Band minimum with Rashba spin–orbit coupling and a Zeeman term, in a hexagonal lattice with plane group p6mm

A spin-½ particle in the infinite plane has H = p² + 1.5 p₁σy − 1.5 p₂σx + 0.8 σz + V, where p₁ and p₂ are the components of −i∇ along ∇x and across it (on the side of ∇y), and

V = −0.8 C₁ − 0.4 C₂
C₁ = cos 2x + cos 2y + cos(2x − 2y)
C₂ = cos(3x − 2y) + cos(3x − y) + cos(2x − 3y) + cos(2x + y) + cos(x − 3y) + cos(x + 2y)

The coordinates are the phases bᵢ·r of the cell's reciprocal basis, so ∇² = ∂x² + ∂x∂y + ∂y², with energies in units of ħ²b₁²/2m. Reciprocal vectors G = (h, j) have integer entries, and |G|² = h² + hj + j². Bound its least energy E₁ over all Bloch vectors.

Bounds are rounded outwards (lower ones down, upper ones up), and squared distances are rounded up. Percentages come from the printed numbers.

Term by term, V ≥ v = −(0.8×3 + 0.4×6) = −4.8. First bound E₀, the least energy of p² + V, whose eigenfunction is positive and so fully symmetric.

function | t = p² | mean square
f₁ = 1 | 0 | 1
f₂ = cos x + cos y + cos(x − y) | 1 | 3/2
f₃ = cos(2x − y) + cos(x − 2y) + cos(x + y) | 3 | 3/2
f₄ = cos 2x + cos 2y + cos(2x − 2y) | 4 | 3/2
f₅ = cos(3x − 2y) + cos(3x − y) + cos(2x − 3y) + cos(2x + y) + cos(x − 3y) + cos(x + 2y) | 7 | 3
f₆ = cos 3x + cos 3y + cos(3x − 3y) | 9 | 3/2
f₇ = cos(4x − 2y) + cos(2x − 4y) + cos(2x + 2y) | 12 | 3/2
f₈ = cos(4x − 3y) + cos(4x − y) + cos(3x − 4y) + cos(3x + y) + cos(x − 4y) + cos(x + 3y) | 13 | 3
f₉ = cos 4x + cos 4y + cos(4x − 4y) | 16 | 3/2
f₁₀ = cos(5x − 3y) + cos(5x − 2y) + cos(3x − 5y) + cos(3x + 2y) + cos(2x − 5y) + cos(2x + 3y) | 19 | 3
f₁₁ = cos(5x − 4y) + cos(5x − y) + cos(4x − 5y) + cos(4x + y) + cos(x − 5y) + cos(x + 4y) | 21 | 3

C₁f₁ = f₄
C₂f₁ = f₅
Vf₁ = −0.8 f₄ − 0.4 f₅
C₁f₄ = (3/2) f₁ + f₄ + f₇ + (1/2) f₉
C₂f₄ = f₂ + f₃ + f₆ + (1/2) f₈ + (1/2) f₁₀ + (1/2) f₁₁
Vf₄ = −1.2 f₁ − 0.4 f₂ − 0.4 f₃ − 0.8 f₄ − 0.4 f₆ − 0.8 f₇ − 0.2 f₈ − 0.4 f₉ − 0.2 f₁₀ − 0.2 f₁₁

Orthogonal to f₁ and f₄, p² + V ≥ t + v ≥ 1 − 4.8 = −3.8. So E = −3.825 is a lower bound if the Schur complement of p² + V − E on f₁ and f₄ is nonnegative. Each other function lowers that by at most the product of its couplings over t + v − E, which leaves [[a, b], [b, c]], with
a = 3.825 − 0.48/6.025 ≥ 3.7453
c = 10.5375 − 0.24/0.025 − 0.24/2.025 − 0.24/8.025 − 0.96/11.025 − 0.12/12.025 − 0.24/15.025 − 0.12/18.025 − 0.12/20.025 ≥ 0.6633
b = −1.2
As a > 0 and ac ≥ b², E₀ ≥ −3.825. From above, f₁ + u f₄ has energy (−2.4 u + 4.8 u²)/(1 + 1.5 u²), and u = 0.23 gives E₀ ≤ −0.276. More functions give −0.603 ≤ E₀ ≤ −0.602.

Without V the least energy is min [p² − √(2.25 p² + 0.64)] = −3049/3600, so E₁ ≥ −5.65. Multiplying the minimizing spinor plane wave by that eigenfunction gives E₁ ≤ E₀ − 3049/3600 ≤ −1.44. Completing squares, H = (p₁ + 0.75σy)² + (p₂ − 0.75σx)² − 1.125 + 0.8σz + V. A gauge field, even a matrix one, can't bring the kinetic energy below that of the spinor's modulus, so this diamagnetic inequality gives E₁ ≥ E₀ − 1.125 − 0.8 ≥ −2.53. Or give a share s of p² to the spin terms and the rest to V, and add the two parts' least energies. These rows include the best of s = 0.1, 0.2, …, 0.9:

s | spin part ≥ | lattice part ≥ | E₁ ≥
0.2 | −2.87 | −0.91 | −3.78
0.4 | −1.53 | −1.33 | −2.86
0.6 | −1.11 | −1.88 | −2.99

V's symmetries, with the spin turned to match and time reversed for each reflection, leave 1/12 of the zone, a triangle with corners Γ = (0, 0), M = (1/2, 0) and K = (1/3, 1/3). Keep 374 spinor waves, and use H ≥ p² − 1.5 |p| − 5.6 on the rest, with |p| ≥ |G| − max |k|, in a Schur complement at energy 0.4, to get a lower matrix. Cut the domain into cells, and let μ be the lower matrix's least eigenvalue at k, which is at most the lowest band there. For any point c, μ − |k − c|² is concave in k, so its least value at the corners bounds the whole cell. With rounded entries, eight triangles give E₁ ≥ −2.10:

corners | μ there | c | squared distance to c | least difference
Γ, (1/4, 0), (1/12, 1/12) | −2.08, −2.08, −2.08 | (0.12, 0) | 0.02, 0.02, 0.01 | −2.10
(1/12, 1/12), (1/4, 0), (1/6, 1/6) | −2.08, −2.08, −2.08 | (0.17, 0.08) | 0.01, 0.01, 0.01 | −2.09
(1/6, 1/6), (1/3, 1/12), (1/4, 1/4) | −2.08, −2.08, −2.08 | (0.25, 0.17) | 0.01, 0.01, 0.01 | −2.09
(1/4, 0), (1/3, 1/12), (1/6, 1/6) | −2.08, −2.08, −2.08 | (0.25, 0.08) | 0.01, 0.01, 0.01 | −2.09
(1/4, 0), M, (1/3, 1/12) | −2.08, −2.08, −2.08 | (0.38, 0) | 0.02, 0.02, 0.01 | −2.10
(1/4, 1/4), (1/3, 1/12), K | −2.08, −2.08, −2.08 | (0.33, 0.21) | 0.01, 0.02, 0.02 | −2.10
(1/3, 1/12), (5/12, 1/6), K | −2.08, −2.08, −2.08 | (0.33, 0.21) | 0.02, 0.01, 0.02 | −2.10
(1/3, 1/12), M, (5/12, 1/6) | −2.08, −2.08, −2.08 | (0.42, 0.08) | 0.01, 0.01, 0.01 | −2.09

Ritz's value at M gives E₁ ≤ −2.07649. The slack is the distance to the best upper bound, as a share of E₀ − E₁ ≈ 1.47. Now bisect the worst cell repeatedly, each half keeping its parent's bound if that is better. Here the corner values and distances aren't rounded.

method | E₁ ≥ | slack | time
diamagnetic | −2.53 | 31% | –
sharing, s = 0.4 | −2.86 | 53% | –
one triangle | −2.160 | 5.7% | 0.2 s
eight triangles | −2.093 | 1.1% | 3.2 s
30 triangles | −2.0816 | 0.35% | 11 s
120 triangles | −2.0777 | 0.082% | 40 s
500 triangles | −2.07676 | 0.018% | 170 s

So −2.07676 ≤ E₁ ≤ −2.07649. At Γ the band is at least −2.07628, so the minimum isn't there. The spin terms gain between 1.73 and 1.75 times what they do without V. At other couplings:

spin–orbit terms times | E₀ − E₁ | without V | a near-best k
0.5 | [0.95, 0.96] | 0.80 | (0, 0)
1 | [1.47, 1.48] | 0.85 | (0.50, 0)
1.5 | [2.33, 2.34] | 1.39 | (0, 0)